A strict-correlation bound on the ground state of four electrons hopping on 9 sites of a face-centred cubic lattice

A finite lattice model has four spin-polarized electrons, at most one per site. With coordinates in units of 1/√2, the sites are A (2,1,0), B (1,2,0), C (3,2,0), D (2,0,1), E (3,1,1), F (0,2,1), G (2,2,1), H (1,3,1), J (3,2,2). The Coulomb pair energy 100/r is rounded to w = 100, 71, 58, 50, 45 at squared distances r² = 1, 2, 3, 4, 5. A trap 10r² around G gives the rounded site energies v = A 10, B 10, C 10, D 20, E 10, F 20, G 0, H 10, J 10. With n_i counting the particles on site i, the Hamiltonian is Ĥ = T + Σ v_i n_i + W, where W is the total repulsion and T hops with amplitude −t = −15 along the bonds AB, AC, AD, AE, AG, BF, BG, BH, CE, CG, DE, EG, EJ, FH, GH, GJ. E₀ is its lowest eigenvalue.

Bounds are rounded outwards (lower ones down, upper ones up). Gaps come from the printed numbers.

The pair energies are
    B   C   D   E   F   G   H   J
A 100 100 100 100  58 100  58  58
B      71  58  58 100 100 100  50
C          58 100  45 100  58  71
D             100  50  71  45  58
E                  45 100  50 100
F                      71 100  45
G                         100 100
H                              58

Upper bounds. Without hopping, the best configuration (list of occupied sites) is CDFJ, with repulsion 58 + 45 + 71 + 50 + 58 + 45 = 327 and site energy 60, so E₀ ≤ 387. A trial vector from diagonalizing 126 states gives E₀ ≤ 336.62, with ⟨n⟩ = A 0.17, B 0.16, C 0.76, D 0.90, E 0.11, F 0.53, G 0.12, H 0.32, J 0.93. Gaps are relative to the 50.38 that hopping gains.

Lower bounds. For any potential u, Ĥ = (T + Σ (v_i + u_i) n_i) + (W − Σ u_i n_i). The first part describes free fermions, and is at least the sum of its lowest filled levels, which are rounded down here. The second is classical, and is at least its minimum over the 126 configurations.
1. Take u = 0. The filled levels sum to −52.82 − 17.27 + 0.96 + 10.50 = −58.63. The classical minimum is 327, at CDFJ. So E₀ ≥ 268.37 (gap 135%).
2. Take u = −v, which leaves bare hopping. The filled levels sum to −60.64 − 29.80 − 9.76 − 2.42 = −102.62. The classical minimum is 327 + 60 = 387, at CDFJ. So E₀ ≥ 284.38 (gap 104%).
3. Take the mean field of the trial occupations, Σ_{j≠i} w_ij ⟨n_j⟩, rounded and shifted: u = (123, 88, 27, 0, 152, 7, 162, 50, 4). The filled levels sum to 8.24 + 15.68 + 16.59 + 31.65 = 72.16. The classical minimum is 508 − 487 = 21, at AEGH. So E₀ ≥ 93.16 (gap 483%).
4. Maximize over u, which is Kohn–Sham theory with the strictly correlated functional, and round: u = (47, 39, 18, 10, 57, 0, 86, 21, 18). The filled levels sum to −10.19 + 3.82 + 24.66 + 28.04 = 46.33. The classical minimum is 377 − 96 = 281, at ADHJ (tied with 9 others). So E₀ ≥ 327.33 (gap 18%).

Before u is rounded, mixtures of the free ground states and of the classical minima share one density, A 0.23, B 0.19, C 0.74, D 0.82, E 0.18, F 0.51, G 0.13, H 0.32, J 0.88 (uncertified). The determinant of the filled levels is itself a trial state, with energy at most 339.8. The gap of 9.29 has two sources: the trial vector lies 2.30 above step 4's sum of levels and 6.99 above its classical minimum. Eight of the vector's likeliest configurations are
configuration | repulsion W | Σu | W − Σu above its minimum | probability
CDFJ | 58 + 45 + 71 + 50 + 58 + 45 = 327 | 46 | 0 | 0.311
CDHJ | 58 + 58 + 71 + 45 + 58 + 58 = 348 | 67 | 0 | 0.193
BCDJ | 71 + 58 + 50 + 58 + 71 + 58 = 366 | 85 | 0 | 0.097
ADFJ | 100 + 58 + 58 + 50 + 58 + 45 = 369 | 75 | 13 | 0.052
ADHJ | 100 + 58 + 58 + 45 + 58 + 58 = 377 | 96 | 0 | 0.038
DFGJ | 50 + 71 + 58 + 71 + 45 + 100 = 395 | 114 | 0 | 0.038
ACFJ | 100 + 58 + 58 + 45 + 71 + 45 = 377 | 83 | 13 | 0.030
DEFJ | 100 + 50 + 58 + 45 + 100 + 45 = 398 | 85 | 32 | 0.021

Changing the hopping, with u optimized anew and each gap relative to that hopping's gain:
t | E₀ ≥, with u = 0 | E₀ ≥, best u | E₀ ≤ | gap
2 | 348.4 | 385.672 | 385.934 | 25%
5 | 332.6 | 378.34 | 380.19 | 27%
15 | 268.3 | 327.33 | 336.62 | 18%
20 | 234.7 | 296.67 | 308.29 | 15%
50 | 30.4 | 99.54 | 117.61 | 6.7%
200 | −995.0 | −920.86 | −897.44 | 1.8%